A moment hierarchy for spins 5/2 on an 11-site fragment of the triangular lattice

All 11 sites have spin s = 5/2. H = Σ J Sᵢ·Sⱼ over 17 bonds:
J = 1 on the path 3–4–…–7, 1–2, 1–4, 1–5, 2–5, 2–6, 3–8, 3–9, 4–9, 6–10, 7–10, 7–11, 8–9, 10–11
It has 3.6×10⁸ states and 8 site symmetries. Enclose its ground-state energy E₀.

Bounds are rounded outwards (lower ones down, upper ones up). Gaps and percentages come from the printed bounds.

Luttinger–Tisza. As a matrix, J + diag(μ) ⪰ 0 for μ = 1.76 on {1,2}, 1.01 on {3,7,9,10}, 3.33 on {4,6}, 1.57 on {5} and 2 on {8,11}. Then H + ½Σ μSᵢ² is a sum of squares, and E₀ ≥ −½Σ μ s(s+1) = −½(2×1.76×8.75 + 4×1.01×8.75 + 2×3.33×8.75 + 1.57×8.75 + 2×2×8.75) ≥ −86.582. With s² instead, unentangled states have ⟨H⟩ ≥ −61.844.

Or split H into solvable pieces and their symmetry images, and add up the minima. S(A) sums the spins on the sites A:
  0.5 S(1,4,5)² ≥ 0.5×(1/2)×(3/2) = 0.375; likewise S(2,5,6)²
  0.5 S(3,8,9)² ≥ 0.5×(1/2)×(3/2) = 0.375; likewise S(7,10,11)²
  S₄·S(3,9) ≥ −(5/2)×(5 + 1) = −15; likewise S₆·S(7,10)
  S₁·S₂ ≥ −(5/2)×(5/2 + 1) = −8.75
Subtract the squares' s(s+1) terms, 6×8.75 = 52.5. So E₀ ≥ 2×0.375 + 2×0.375 − 2×15 − 8.75 − 52.5 = −89.75. Luttinger–Tisza's optimum would make S₄·S(3,9) ≈ −17.5, below its minimum.

From above, couple spins of sizes a and b to c (a ⊗ b → c), step by step. In a coupled state Sᵢ acts as gᵢS(A) (projection theorem), with g = 1 at first. Joining A to B adds the energy K times the product S(A)·S(B), where K = Σ J gᵢgⱼ over the bonds between them:
  Align S(3,9) to 5: g = 1/2, inner bonds 1×6.25 = 6.25.
  Align S(6,11) to 5: g = 1/2.
  S₇ with S₁₀, 5/2 ⊗ 5/2 → 4: product (20 − 8.75 − 8.75)/2 = 1.25, K = 1, energy 1.25; g scales by 1/2 and 1/2.
  S(6,11) with S(7,10), 5 ⊗ 4 → 1: product (2 − 30 − 20)/2 = −24, K = 4×1×(1/2)×(1/2) = 1, energy −24; g scales by (30 − 24)/2 = 3 and −2.
  S₁ with S(6,7,10,11), 5/2 ⊗ 1 → 7/2: product (15.75 − 8.75 − 2)/2 = 2.5, K = 0, energy 0; g scales by (8.75 + 2.5)/15.75 = 5/7 and 2/7.
  S(3,9) with S₈, 5 ⊗ 5/2 → 5/2: product (8.75 − 30 − 8.75)/2 = −15, K = 2×1×(1/2) = 1, energy −15; g scales by (30 − 15)/8.75 = 12/7 and −5/7.
  S(1,6,7,10,11) with S₅, 7/2 ⊗ 5/2 → 4: product (20 − 15.75 − 8.75)/2 = −2.25, K = 1×(5/7) + 1×(3/7) = 8/7, energy −18/7; g scales by (15.75 − 2.25)/20 = 27/40 and 13/40.
  S(1,5,6,7,10,11) with S₂, 4 ⊗ 5/2 → 3/2: product (3.75 − 20 − 8.75)/2 = −12.5, K = 1×(27/56) + 1×(13/40) + 1×(81/280) = 307/280, energy −1535/112; g scales by (20 − 12.5)/3.75 = 2 and −1.
  S(1,2,5,6,7,10,11) with S(3,8,9), 3/2 ⊗ 5/2 → 4: product (20 − 3.75 − 8.75)/2 = 3.75, K = 0, energy 0; g scales by (3.75 + 3.75)/20 = 3/8 and 5/8.
  S(1,2,3,5…11) with S₄, 4 ⊗ 5/2 → 3/2: product (3.75 − 20 − 8.75)/2 = −12.5, K = 1×(81/224) + 2×1×(15/28) + 1×(39/160) = 939/560, energy −4695/224.
So E₀ ≤ 6.25 + 1.25 − 24 − 15 − 18/7 − 1535/112 − 4695/224 < −68.736, with S = 3/2.

Matrix-product states of spin 3/2 keeping 10, 30 and 100 multiplets (2 s) certify E₀ ≤ −72.478, −72.589 and −72.590. From below, minimize ⟨H⟩ over moments that obey ⟨O†O⟩ ≥ 0 for O in a growing span of operators, and two commutator conditions that any ground state meets. Quadratics are Sᵢ·Sⱼ, Sᵢ×Sⱼ and the symmetric traceless tensors SᵢᵃSⱼᵇ (also with i = j). Gaps are relative to the best trial energy, −72.590:
  the identity and the 11 spins, which is Luttinger–Tisza with the best μ (21 moments, <0.1 s): E₀ ≥ −86.315, gap 19%
  + quadratics on the 17 bonds (173 moments, <0.1 s): E₀ ≥ −73.929, gap 1.8%
  + quadratics on 30 pairs within distance 2 (305 moments, 0.2 s): E₀ ≥ −73.539, gap 1.3%
  + quadratics on all 55 pairs (442 moments, 0.5 s): E₀ ≥ −73.350, gap 1.0%
  + ⟨[H, Sᵢ·Sⱼ×Sₖ]⟩ = 0 (442 moments, 0.4 s): E₀ ≥ −73.291, gap 0.97%
  + ⟨[O†, [H, O]]⟩ ≥ 0 (442 moments, 1 s): E₀ ≥ −73.223, gap 0.87%
  + Sᵢ(Sⱼ·Sₖ) and Sᵢ·Sⱼ×Sₖ on connected sites (1356 moments, 4 s): E₀ ≥ −72.840, gap 0.34%
So −6.6219 ≤ E₀/11 ≤ −6.5990. Entanglement gains at least −61.844 + 72.59 = 10.746, and the enclosure's width, 0.25, is 2.3% of that.

The quadratics gain 12.965 in reaching −73.350. That bound falls to −74.828 (11% of the gain lost) without Sᵢ·Sⱼ, falls to −83.601 (79% of the gain lost) without Sᵢ×Sⱼ and falls to −73.358 (under 1% of the gain lost) without the tensors.

Uncertified mean ⟨Sᵢ·Sⱼ⟩ in the last relaxation (trial state in brackets), for 27 of the 55 pairs:
  distance 1: −7.21 (−7.14) on 1–2, −4.20 (−4.16) on 2 pairs like 1–4, −1.44 (−1.50) on 2 pairs like 1–5, −6.47 (−6.97) on 4 pairs like 3–4, −6.96 (−7.43) on 4 pairs like 3–8, 4.33 (6.25) on 2 pairs like 3–9, −4.63 (−4.52) on 2 pairs like 4–5
  distance 2: 3.34 (3.64) on 4 pairs like 1–3
  distance 3: −4.47 (−4.97) on 4 pairs like 1–7
  distance 4: 4.39 (4.48) on 2 pairs like 1–11
The pieces' gap of 24% arises as the trial state's unrounded correlations give 0.5 S(1,4,5)² ≈ 2.9 against 0.375, 0.5 S(3,8,9)² ≈ 4.5 against 0.375, S₄·S(3,9) ≈ −13.9 against −15 and S₁·S₂ ≈ −7.1 against −8.75.

With ⟨H⟩ at most the trial energy, quadratics and commutators certify that in any ground state ⟨Sᵢ·Sⱼ⟩, averaged over the 2 pairs like 3–9, is in [0.85, 6.25], out of [−8.75, 6.25]. Likewise S(S+1) ≤ 11.1, so the total spin is at most 5/2.